Second-order bounds on the O1–C5 spin correlation in pyrylium

Pyrylium, C₅H₅O⁺, is the planar ring O–CH–CH–CH–CH–CH, numbered 1 to 6 in that order. The ring atoms lie on a circle in the yz plane, with z pointing from its centre to O1 and numbers increasing from +z towards +y, and outside bonds are radial. Its bonds, and their symmetric copies, are O1–C2 = 1.32, C2–C3 = 1.38, C3–C4 = 1.40 and C–H = 1.09 Å. Ĥ is the Coulomb Hamiltonian of 6 π electrons (36 more are frozen) in 6 orbitals: π₁² π₂² π₃² of Hartree–Fock (RHF) in cc-pVDZ, and the 3 virtual π combinations closest to the STO-3G space. Its rounded integrals define a finite-basis problem, not the continuum one. Energies are in Eh, with totals counted from E(RHF) = −266.866 Eh. The Fock levels are π₁ −0.881 (66% on O1), π₂ −0.646 (35% on C4), π₃ −0.579 (26% each on C2 and C6), π₄ −0.086 (37% on C4), π₅ 0.007 (26% each on C3 and C5) and π₆ 0.197 (27% on C4). Percentages are uncertified weights of orbitals on atoms and, below, of vectors in excitations i → a of the RHF determinant (only the largest are listed).

ψ is the lowest of 95 ¹A₁ states (in C₂v), and A is the O1–C5 spin correlation, the scalar product of the π spins on the two atoms, averaged over its C₂v images. Operators are projected on these states. Atomic orbitals are the valence STO-3G functions, projected on the active orbitals and Löwdin-orthogonalized. Enclose ⟨A⟩ in ψ with a width quadratic in the error of the trial states φ: the normalized Møller–Plesset wavefunctions through a given order. A sharp floor under the second level may be used. Bounds are rounded outwards. Widths are taken from the printed bounds; other table entries, intermediate steps and diagnostics use unrounded values.

As exceptions, shares of the width and ratios quoted in the text come from the printed numbers. The bound s on the sine of φ's angle to ψ is rounded up.

On the ¹A₁ states, verified factorizations give A₋ = −0.5 ≤ A ≤ A₊ = 0.25. The second ¹A₁ level (61% π₂ → π₄), rounded down, is β = 0.240. A verified Cholesky factorization of Ĥ − β plus a rank-one term proves that only ψ lies below it (this step needs the whole matrix, and is not timed below). Let E and a be the means in φ, r = (Ĥ − E)φ, σ = ‖r‖ and f = (A − a)φ. By Temple and Eckart, the sine of φ's angle to ψ is at most s = σ/√(σ² + (β − E)²).

For x ⊥ φ, subtracting [Ĥ, |x⟩⟨φ| − |φ⟩⟨x|] from A leaves ⟨A⟩ unchanged since ψ is an eigenstate (the hypervirial theorem). In φ, the mean becomes a′ = a − 2⟨r, x⟩ and the spread ρ = ‖f − Kx‖, where K is Ĥ − E projected off φ. Splitting ψ along and across φ then puts ⟨A⟩ between a′ ∓ 2sρ + s²(A∓ − a′ ∓ 2σ‖x‖), and solving Kx ≈ f removes the term linear in s.

Order 4 has E = −0.0596 and σ = 0.01341, so s = 0.01341/√(0.01341² + 0.2996²) ≈ 0.0448. It has a = 0.01699, ‖f‖ = 0.1413 and ⟨r, f⟩ = −0.000929. On f, K has mean 0.77052 and root mean square 0.80635, so the best multiple is x = (0.77052/0.80635²) f = 1.19 f, with ρ = 0.1413×√(1 − (0.77052/0.80635)²) ≈ 0.0417. With x minimizing ρ among m vectors f, Kf, …:
m | ms | ρ | ‖x‖ | a′ | 2sρ | lower | upper
0 | – | 0.141 | 0 | 0.01699 | 0.0126 | 0.003 | 0.031
1 | 0.1 | 0.0417 | 0.167 | 0.01919 | 0.00372 | 0.0144 | 0.0234
2 | 0.5 | 0.0218 | 0.197 | 0.01984 | 0.00195 | 0.0168 | 0.0223
4 | 0.8 | 0.00599 | 0.222 | 0.02043 | 0.000535 | 0.0188 | 0.0215
8 | 1 | 0.000676 | 0.226 | 0.02047 | 6.05×10⁻⁵ | 0.0193 | 0.0211
16 | 2 | 2.99×10⁻⁶ | 0.226 | 0.02047 | 2.68×10⁻⁷ | 0.0194 | 0.0210

At m = 8 the bounds are 0.02047 − 6.05×10⁻⁵ − 0.00200×(0.5205 + 0.0061) and 0.02047 + 6.05×10⁻⁵ + 0.00200×(0.2295 + 0.0061). The two terms in ρ are then 6.7% of the width, against 90% at m = 0. The last x is 16% π₂ → π₄, 15% π₁ π₃ → π₄ π₅ and 12% π₁ π₂ → π₄ π₆, and its largest contributions to a′ − a are 0.00057 (π₂ π₃ → π₄ π₅), 0.00054 (π₁ π₃ → π₄ π₅) and 0.00029 (π₂² → π₄ π₆).

Diagonalization gives 0.020518, from which these errors are counted. Each row uses the first m within 15% of its best width, and the last column divides its width by 0.0256, the distance from RHF's −0.0051 to the uncertified true 0.0205 (A₋ or A₊ marks a bound no better than that):
φ | dimension | σ | s | error of a | of the last a′ | width at m = 0 | m used | lower | upper | relative width
RHF | 1 | 0.224 | 0.683 | −0.026 | −0.00060 | 0.66 | 2 | −0.30 | 0.20 | 20
order 1 | 31 | 0.0898 | 0.297 | −0.016 | −0.00093 | 0.24 | 4 | −0.034 | 0.047 | 3.2
order 2 | 89 | 0.0442 | 0.148 | −0.010 | −0.00038 | 0.099 | 8 | 0.008 | 0.026 | 0.70
order 3 | 95 | 0.0238 | 0.0794 | −0.0061 | −0.00013 | 0.051 | 8 | 0.0169 | 0.0220 | 0.20
order 4 | 95 | 0.0134 | 0.0448 | −0.0035 | −4.5×10⁻⁵ | 0.028 | 8 | 0.0193 | 0.0211 | 0.070
order 6 | 95 | 0.00442 | 0.0148 | −0.0011 | −4.4×10⁻⁶ | 0.0087 | 16 | 0.02039 | 0.02057 | 0.0070
order 8 | 95 | 0.00141 | 0.00470 | −0.00032 | −3.7×10⁻⁷ | 0.0028 | 16 | 0.020506 | 0.020523 | 0.00066

From order 1 to order 8, s falls 63-fold, the plain width 86-fold and the corrected one 4800-fold. The RHF value, −0.0050643, is first excluded by order 2, and order 8 proves that correlation in this space raises ⟨A⟩ by 0.025570 to 0.025588. ⟨A⟩ is positive, as order 2 is the first to prove; RHF has it wrong.